An image state outside a dielectric in a pressing field

The image charge is 0.5, and its plane lies β = 0.5 behind the wall, so v = 0.125/(z + 0.5). In atomic units H = −½ d²/dz² + V on the continuum z > 0, with a hard wall at 0 and V = −v + 0.0001z. Enclose E, the third level.

Bounds are rounded outwards (lower ones down, upper ones up), and coefficients so as to lower each tangent and raise the parabola. Gaps and percentages come from the printed numbers.

Near 0, v ≈ 0.25 − 0.5z, and far out v ≈ 0.125/z − 0.0625/z². Since V ≥ −0.125/z, the Coulomb level with two nodes, n = 3, gives E ≥ −0.125²/(2·3²) = −1/1152. V is convex in 1/z, so it lies above its tangent at z = 37, 0.007355 − 0.2586/z. Hence E ≥ 0.007355 − 0.2586²/(2·3²) ≥ 0.003639. V is concave in z², so it lies below the parabola −0.00009 + 0.000001118z² that touches at z = 60. Its frequency is ω = √0.000002236, so E ≤ −0.00009 + 5.5ω ≤ 0.008135.

Some values, each from the unrounded v:
z | z·v | V | tangent | parabola
2 | 0.100 | −0.0498 | −0.122 | −8.55e-5
5 | 0.114 | −0.0222 | −0.0444 | −6.21e-5
10 | 0.119 | −0.0109 | −0.0185 | 2.18e-5
30 | 0.123 | −0.00110 | −0.00127 | 9.16e-4
40 | 0.123 | 9.14e-4 | 8.90e-4 | 0.00170
50 | 0.124 | 0.00252 | 0.00218 | 0.00271
80 | 0.124 | 0.00645 | 0.00412 | 0.00707
100 | 0.124 | 0.00876 | 0.00477 | 0.0111
300 | 0.125 | 0.0296 | 0.00649 | 0.101

Temple's E ≥ ⟨H⟩ − variance/(ρ − ⟨H⟩) needs a floor ρ under all but three levels. The tangent at z = 47, with n = 4, gives 0.00937 − 0.3433²/(2·4²) ≥ 0.00568, which is below E. Counting nodes in a staircase below V gives ρ = 0.00847.

Lehmann's and Ritz's bounds from z (1 + αz)exp(−αz), with a geometric sequence of α chosen afresh in each row. The moments (uncertified) are Ritz's, and the variance is that of the mixture with the highest Temple bound. Gaps are relative to the last ⟨v⟩.
functions | first α | ratio | ⟨z⟩ | ⟨v⟩ | variance | lower | upper | gap/⟨v⟩ | seconds, given the α
3 | 0.076 | 1.2 | 60.1 | 0.00341 | 2.1e-6 | 0.00518 | 0.00608 | 0.23 | 0.02
4 | 0.06 | 1.2 | 54.0 | 0.00386 | 1.9e-6 | 0.00526 | 0.00591 | 0.17 | 0.03
5 | 0.1 | 1.2 | 52.4 | 0.00388 | 5.0e-7 | 0.00565 | 0.00585 | 0.052 | 0.03
7 | 0.1 | 1.2 | 52.8 | 0.00383 | 3.1e-7 | 0.005789 | 0.005847 | 0.015 | 0.04
10 | 0.09 | 1.2 | 52.3 | 0.00384 | 2.9e-8 | 0.0058228 | 0.0058327 | 0.0026 | 0.05
14 | 0.09 | 1.2 | 52.3 | 0.00384 | 1.7e-9 | 0.00583210 | 0.00583252 | 1.1e-4 | 0.07
19 | 0.06 | 1.2 | 52.3 | 0.00384 | 7.3e-11 | 0.005832437 | 0.005832465 | 7.3e-6 | 0.1

So 0.005832437 ≤ E ≤ 0.005832465. Half of the variance comes from z < 7.4 with three functions, and from z < 6.0 with 19. Relative to ⟨v⟩, the earlier lower bounds fall short of the best upper one by 174% (Coulomb) and 57% (tangent).

Varying β:
β | tangent | parabola | lower | upper
0.175 | 0.003605 | 0.008127 | 0.0056827 | 0.0056906
0.35 | 0.003623 | 0.008132 | 0.0057701 | 0.0057716
0.5 | 0.003639 | 0.008135 | 0.0058324 | 0.0058325
0.7 | 0.003657 | 0.008144 | 0.0059044 | 0.0059047
1.4 | 0.003724 | 0.008165 | 0.0061065 | 0.0061068